Barta bounds for the odd (0,1) level of charges 2 and 1 in a plane at R = 3

An electron in ℝ² has H = −½Δ − 2/r_A − 1/r_B in atomic units, with A and B fixed 3 apart. With ξ = (r_A+r_B)/3 and η = (r_B−r_A)/3, the odd (0,1) state is y f(ξ)g(η), y being the coordinate across the axis, where f has no node and g has one node. We enclose its energy E without any integral.

Bounds are rounded outwards (lower ones down, upper ones up). Gaps come from the printed bounds.

For E = −(2/9)p², 2r_Ar_B(H−E) acts on fg as the sum of
X = −(ξ²−1)∂² − 3ξ∂ + p²(ξ²−1) − 9ξ and Y = −(1−η²)∂² + 3η∂ + p²(1−η²) − 3η.
X's lowest eigenvalue α and Y's second β grow with p and cancel at this level, so α + β ≥ 0 at some p proves E ≥ −(2/9)p². Barta's inequality, applied between the nodes, keeps them within the ranges of Xf/f and Yg/g for trial functions with the right numbers of nodes. These ratios have poles unless Xf and Yg vanish at the nodes.

From below, take p = 1.845, t = (ξ−1)/(ξ+1) in [0,1), and f = (ξ+1)^(0.94) e^(−1.845ξ)h(t). Then Xf/f has the term (3.69×2.44 − 9)ξ ≥ 0.0036, and the rest is −4.8786 − 1.3536t − [t(1−t)²h″ + (1.5 − 7.5t − 1.38t²)h′]/h. Put h = exp(∫v dt) with v = 0.17. That makes the rest
−5.1336 − 0.1075t + 0.2924t² − 0.0289t³,
whose turning and end values are −5.1336 at t = 0, −5.1437 at 0.19 and −4.9776 at 1. Adding the ξ term's 0.0036, α ≥ −5.141.
Put g = (η−0.42)exp(∫v dη) with v = ℓ + (η−0.42)(0.49 − 0.09η), where ℓ ≈ 0.7649 has the least degree that makes Yg vanish at 0.42. Then Yg/g = 3.4040 − 3η − 3.4040η² − (1−η²)(0.8404 + 0.4102η + 0.1779η² − 0.0950η³ + 0.0081η⁴) + 3η(0.5591 + 0.5278η − 0.09η²) − (−2.6625 − 1.7099η − 0.98η² + 0.18η³), the last bracket coming from differentiating the factor (η−0.42). That is
5.2261 − 0.0230η − 0.1781η² + 0.0552η³ + 0.1698η⁴ − 0.0950η⁵ + 0.0081η⁶,
whose turning and end values are 5.2887 at η = −1, 5.1926 at −0.65, 5.2269 at −0.06, 5.1611 at 0.89 and 5.1632 at 1. So β ≥ 5.161, α + β ≥ 0.02, and E ≥ −(2/9)(1.845)² ≥ −0.7565. Here and below, coefficients are shown rounded, but each step and value uses the exact ones.

From above, take p = 1.82, and f = (ξ+1)^(0.97) e^(−1.82ξ)h(t). Then Xf/f has the term (3.64×2.47 − 9)ξ ≤ −0.0092, and the rest is −4.9858 − 1.4259t − [t(1−t)²h″ + (1.5 − 7.34t − 1.44t²)h′]/h. Put h = exp(∫v dt) with v = 0.16. That makes the rest
−5.2258 − 0.2771t + 0.2816t² − 0.0256t³,
whose turning and end values are −5.2258 at t = 0, −5.2974 at 0.53 and −5.2469 at 1. Adding the ξ term's −0.0092, α ≤ −5.235.
Put g = (η−0.42)exp(∫v dη) with v = ℓ + (η−0.42)(0.48 − 0.07η), where ℓ ≈ 0.7649 has the least degree that makes Yg vanish at 0.42. Then Yg/g = 3.3124 − 3η − 3.3124η² − (1−η²)(0.8267 + 0.4339η + 0.1806η² − 0.0713η³ + 0.0049η⁴) + 3η(0.5633 + 0.5094η − 0.07η²) − (−2.6825 − 1.6699η − 0.96η² + 0.14η³)
= 5.1682 − 0.0741η − 0.1781η² + 0.1552η³ + 0.1757η⁴ − 0.0713η⁵ + 0.0049η⁶,
whose turning and end values are 5.1609 at η = −1, 5.1306 at −0.79, 5.1751 at −0.18, 5.1105 at 0.62 and 5.1806 at 1. So β ≤ 5.181, α + β ≤ −0.054, and E ≤ −(2/9)(1.82)² ≤ −0.736.

At p = 1.845, α's floor −5.141 becomes −6.23 without the coefficient 0.17. At p = 1.845, β's floor 5.161 becomes 4.44 with the node 0.42 at 0.37, 4.88 with the node 0.42 at 0.47, 3.20 without the coefficient 0.49 and 4.90 without the coefficient −0.09. Without (ξ+1)^(0.94), Xf/f would fall like −3.465ξ and give no bound.

Tuning p, the nodes and the polynomials in the two exponents, of the listed degrees in t and η, gives these bounds on E. It starts from a fit to the finite-difference results below. The slack is how far the floors lie under α and β at the true p.
degrees | lower | upper | gap/(−E) | slack under α, β | time
0, 1 | −1.14 | −0.61 | 71% | 1, 2 | 20 ms
0, 2 | −0.859 | −0.710 | 20% | 1, 0.2 | 40 ms
1, 3 | −0.7516 | −0.7433 | 1.1% | 0.004, 0.02 | 60 ms
1, 4 | −0.7505 | −0.7454 | 0.68% | 0.004, 0.006 | 60 ms
2, 5 | −0.74955 | −0.74942 | 0.017% | 0.0004, 0.0003 | 50 ms
3, 7 | −0.7494662 | −0.7494621 | 0.00055% | 3×10⁻⁶, 9×10⁻⁶ | 80 ms
4, 9 | −0.74946503 | −0.74946479 | 3.2×10⁻⁵% | <10⁻⁶, <10⁻⁶ | 0.1 s

Finite differences, uncertified, give E ≈ −0.749465 and α = −β ≈ −5.184, with g vanishing at η ≈ 0.422.